The mixture A₂B in a three-dimensional trap, with Gaussian forces

Two bosons A of mass 6 and one particle B of mass 1 move in ℝ³, each with p²/2m + ½mx² (ħ = ω = 1). A pair at distance r has V = 2 exp(−r²) for AA and V = exp(−r²) for AB. E is the ground-state energy.

Bounds, including those on the pairs' levels, are rounded outwards (lower ones down, upper ones up). The gap and percentages come from the printed numbers.

The total mass is 12 + 1 = 13. Post's identity makes H − 3/2 a sum of pair terms ½wp² + ½kr² + V, with k = mm′/13 and w = (m + m′)²/(13mm′). Bazley's projection certifies their levels.
pair | number | k | w | √(wk) | first order | level ≥
AA | 1 | 36/13 | 4/13 | 0.92308 | 1.3846 + 1.2990 | 2.5784
AB | 2 | 6/13 | 49/78 | 0.53846 | 0.8077 + 0.3136 | 1.0742
So E ≥ 1.5 + 2.5784 + 2 × 1.0742 = 6.2268.

The internal kinetic energy of A₂ can be reshared, since any normalized mix of pᵢ − P/N, pⱼ − P′/N′ and two species' relative momentum is conjugate to r, with P and P′ their total momenta. A share s from N bosons of total mass M gives like pairs w = 4s/M, and n unlike pairs √w = Σ√(s(N − 1)²/Mn) + √((M + M′)²/13MM′n). A gives 0.9 (was 12/13) to AA and 0.1 (was 1/13) to AB (0.20 s to optimize).
pair | w, rounded down | √(wk) | first order | level ≥
AA | 0.9 × 1/3 ≥ 0.30000 | 0.91147 | 1.3672 + 1.3052 | 2.5665
AB | [√(0.1 × 1/24) + √(13/24)]² ≥ 0.64084 | 0.54385 | 0.8158 + 0.3110 | 1.0805
Now E ≥ 1.5 + 2.5665 + 2 × 1.0805 = 6.2275.

From above take exp(−½Σar²), with a = 1.9 for AA and 0.35 for AB. A pair has ⟨r²⟩ = (3/2)R and ⟨exp(−r²)⟩ = (1 + R)^(−3/2), where R is its resistance in a network of conductances a. Modes within A have stiffness 2 × 1.9 + 1 × 0.35 = 4.15. Energies are rounded up.
pair | R | (3/4)a(1/m + 1/m′) | (3/4)kR | ⟨V⟩ | all such pairs
AA | 2/4.15 ≈ 0.481928 | 0.47500 | 1.00093 | 1.10864 | 2.58457
AB | (1/2)/4.15 + 1/0.7000 ≈ 1.549053 | 0.30625 | 0.53622 | 0.24572 | 2.17638
With the centre of mass, E ≤ 6.2610.

So 6.2275 ≤ E ≤ 6.2610. The gap 0.0335 is 2.1% of the trial state's Σ|⟨V⟩| = 1.60, and resharing closed 2% of Post's. Gaussians of the unrounded widths overshoot the reshared levels by totals of 0.0100 for AA and 0.0234 for AB, leaving 0.0001 for the trial state's extra kinetic energy and rounding.

Changing only AB gives:
V for AB | A's share to AB | Post | reshared | upper
−exp(−r²) | 0.26 | 4.968 | 5.004 | 5.027
0.5 exp(−r²) | 0.12 | 5.983 | 5.985 | 6.002
2 exp(−r²) | 0.08 | 6.600 | 6.600 | 6.711